Ranking eight arrangements of He₂H₂⁴⁺ at R = 1.5 bohr

Two electrons (three for doublets and quartets) move in the continuum around fixed charges Z = 2, 2, 1 and 1. In atomic units Ĥ is the sum of h = −∇²/2 − ΣZ/r for each electron and the Coulomb energies among the electrons and among the centres. With R = 1.5, the shapes are:
(a) He(1), He(2), H(1) and H(2) lie on a line in that order, with spacings R, 2R/3 and R (C∞v)
(b) H(1), He(1), He(2) and H(2) lie on a line in that order, with spacings R, 3R/2 and R (D∞h)
(c) He(1), H(1), H(2) and He(2) lie on a line in that order, with spacings R, 3R/2 and R (D∞h)
(d) He(1), H(1), He(2) and H(2) lie on a line in that order, with spacings R, 3R/2 and R (C∞v)
(e) He(1), He(2), H(1) and H(2) lie on a line in that order, with spacings R, 3R/2 and R (C∞v)
(f) H(1), He(1), He(2) and H(2) lie on a line in that order, with spacings R, 2R and R (D∞h)
(g) He(1), H(1), H(2) and He(2) lie on a line in that order, with spacings R, 2R and R (D∞h)
(h) He(1), H(1), He(2) and H(2) lie on a line in that order, with spacings R, 2R and R (C∞v)
How are their lowest singlets, triplets, doublets and quartets ordered?

Bounds are rounded outwards (lower ones down, upper ones up). Widths come from the printed bounds.

Each shape's own Coulomb energy, and certified bounds on its lowest one-electron levels, are:

shape | centres' energy | lower bounds on the levels of h
(a) | 2/1 + 1/1.5 + 4/1.5 + 2·2/2.5 + 2/4 ≈ 7.433 | 1σ −4.782, 2σ −3.813, 3σ −2.778
(b) | 2·2/1.5 + 4/2.25 + 2·2/3.75 + 1/5.25 ≈ 5.702 | 1σg −3.925, 1σu −3.709, 2σg −2.323
(c) | 2·2/1.5 + 1/2.25 + 2·2/3.75 + 4/5.25 ≈ 4.940 | 1σg −3.382, 1σu −3.370, 2σg −2.475
(d) | 2·2/1.5 + 2/2.25 + 1/3.75 + 4/3.75 + 2/5.25 ≈ 5.270 | 1σ −3.660, 2σ −3.465, 3σ −2.494
(e) | 1/1.5 + 4/1.5 + 2/2.25 + 2·2/3.75 + 2/5.25 ≈ 5.670 | 1σ −4.235, 2σ −3.396, 3σ −2.480
(f) | 2·2/1.5 + 4/3 + 2·2/4.5 + 1/6 ≈ 5.056 | 1σg −3.591, 1σu −3.535, 2σg −2.178
(g) | 2·2/1.5 + 1/3 + 2·2/4.5 + 4/6 ≈ 4.556 | 1σg −3.2738, 1σu −3.2712, 2σg −2.2346
(h) | 2·2/1.5 + 2/3 + 1/4.5 + 4/4.5 + 2/6 ≈ 4.778 | 1σ −3.457, 2σ −3.339, 3σ −2.283

The electrons' repulsion is positive, so filling those levels gives a lower bound, called bare. Bazley's bound restores part of the repulsion, by the Cauchy–Schwarz inequality 1/r₁₂ ≥ (Q r₁₂ Q)⁻¹ on a set Q of orbital pairs. Correlated Gaussians give the upper bound. If that lies below Bazley's bound ρ on the next level of the same symmetry (or a later one, if several are treated together), their residual, weighted by the inverse kinetic energy, gives a third lower bound (Temple and Lehmann). The lowest singlet has no node and so is totally symmetric, while for other spins the lower bounds are taken over every symmetry and Gaussians are tried in the likeliest. The leading configurations' weights are uncertified. Energies below include the centres' own, unrounded. Each enclosure's width is divided by the difference between the table's highest and lowest upper bounds, and braces group chains of overlapping enclosures.

singlet | lowest found | bare | Bazley | best enclosure | width
(a) | ¹Σ⁺ (1σ)² 91% | −2.131 | −1.125 | [−1.075707, −1.075601] | 0.014%
(b) | ¹Σg⁺ (1σg)² 74% | −2.149 | −1.564 | [−1.5533496, −1.5533375] | 0.0016%
(c) | ¹Σg⁺ (1σg)² 51% | −1.825 | −1.604 | [−1.60013762, −1.60013054] | 0.00092%
(d) | ¹Σ⁺ 1σ 2σ 91% | −2.051 | −1.575 | [−1.562067, −1.561955] | 0.015%
(e) | ¹Σ⁺ (1σ)² 94% | −2.801 | −1.887 | [−1.8426675, −1.8426253] | 0.0055%
(f) | ¹Σg⁺ (1σg)² 57% | −2.127 | −1.755 | [−1.75168110, −1.75167401] | 0.00092%
(g) | ¹Σg⁺ (1σg)² 50% | −1.993 | −1.811 | [−1.80840278, −1.80839990] | 0.00038%
(h) | ¹Σ⁺ 1σ 2σ 98% | −2.137 | −1.790 | [−1.7796352, −1.7795947] | 0.0053%

So (e) < (g) < (h) < (f) < (c) < (d) < (b) < (a), with (e) the lowest of these by at least 0.03422252. Of 28 comparisons with the upper bounds, the bare bounds settle 1, Bazley's 27 and the best 28. Without the centres' energy the order is (a) < (e) < (b) < (d) < (f) < (h) < (c) < (g).

triplet | lowest found | bare | Bazley | best enclosure | width
(a) | ³Σ⁺ 1σ 2σ 99% | −1.162 | −0.564 | [−0.5497743, −0.5496939] | 0.0064%
(b) | ³Σu⁺ 1σg 1σu over 99% | −1.933 | −1.506 | [−1.50083069, −1.50082643] | 0.00034%
(c) | ³Σu⁺ 1σg 1σu over 99% | −1.813 | −1.603 | [−1.59995232, −1.59994939] | 0.00023%
(d) | ³Σ⁺ 1σ 2σ over 99% | −1.856 | −1.571 | [−1.5587494, −1.5587094] | 0.0032%
(e) | ³Σ⁺ 1σ 2σ 99% | −1.962 | −1.353 | [−1.3404052, −1.3403298] | 0.0060%
(f) | ³Σu⁺ 1σg 1σu over 99% | −2.071 | −1.751 | [−1.74790980, −1.74790600] | 0.00030%
(g) | ³Σu⁺ 1σg 1σu over 99% | −1.990 | −1.811 | [−1.8084031, −1.8083908] | 0.00098%
(h) | ³Σ⁺ 1σ 2σ over 99% | −2.019 | −1.790 | [−1.7794315, −1.7794109] | 0.0016%

So (g) < (h) < (f) < (c) < (d) < (b) < (e) < (a), with (g) the lowest of these by at least 0.0289593. Of 28 comparisons with the upper bounds, the bare bounds settle 7, Bazley's 28 and the best 28. Without the centres' energy the order is (a) < (b) < (e) < (d) < (f) < (h) < (c) < (g).

doublet | lowest found | bare | Bazley | best enclosure | width
(a) | ²Σ⁺ | −5.944 | −3.597 | [−3.5331, −3.5093] | 5.7%
(c) | ²Σu⁺ | −5.195 | −3.816 | [−3.784, −3.7494] | 8.3%
(d) | ²Σ⁺ | −5.516 | −3.932 | [−3.932, −3.843] | 21%
(e) | ²Σ⁺ | −6.197 | −3.879 | [−3.879, −3.791] | 21%
(f) | ²Σu⁺ | −5.662 | −4.004 | [−3.938, −3.92776] | 2.4%
(g) | ²Σu⁺ | −5.264 | −3.926 | [−3.916, −3.85384] | 15%
(h) | ²Σ⁺ | −5.476 | −4.015 | [−3.934, −3.911] | 5.5%

No doublet was sought for (b). For the others {(f), (h), (d), (g), (e)} < (c) < (a). Within braces, (f) lies below (g) and (e); (h) lies below (e). Of 21 comparisons with the upper bounds, the bare bounds settle 0, Bazley's 13 and the best 14. Without the centres' energy the order is (a) < (e) < (d) < (f) < {(c), (h)} < (g).

quartet | lowest found | bare | Bazley | best enclosure | width
(a) | ⁴Σ⁺ | −3.940 | −2.393 | [−2.3776, −2.3669] | 1.2%
(c) | ⁴Σu⁺ | −4.288 | −3.281 | [−3.26740, −3.26587] | 0.16%
(d) | ⁴Σ⁺ | −4.350 | −3.141 | [−3.141, −3.1102] | 3.3%
(e) | ⁴Σ⁺ | −4.442 | −3.166 | [−3.15353, −3.14601] | 0.81%
(f) | ⁴Σu⁺ | −4.249 | −3.085 | [−3.085, −3.0610] | 2.6%
(g) | ⁴Σu⁺ | −4.225 | −3.309 | [−3.29770, −3.29532] | 0.26%
(h) | ⁴Σ⁺ | −4.302 | −3.248 | [−3.248, −3.2093] | 4.2%

No quartet was sought for (b). For the others (g) < (c) < (h) < (e) < (d) < (f) < (a), with (g) the lowest of these by at least 0.02792. Of 21 comparisons with the upper bounds, the bare bounds settle 0, Bazley's 21 and the best 21. Without the centres' energy the order is (a) < (e) < (d) < (c) < (f) < (h) < (g).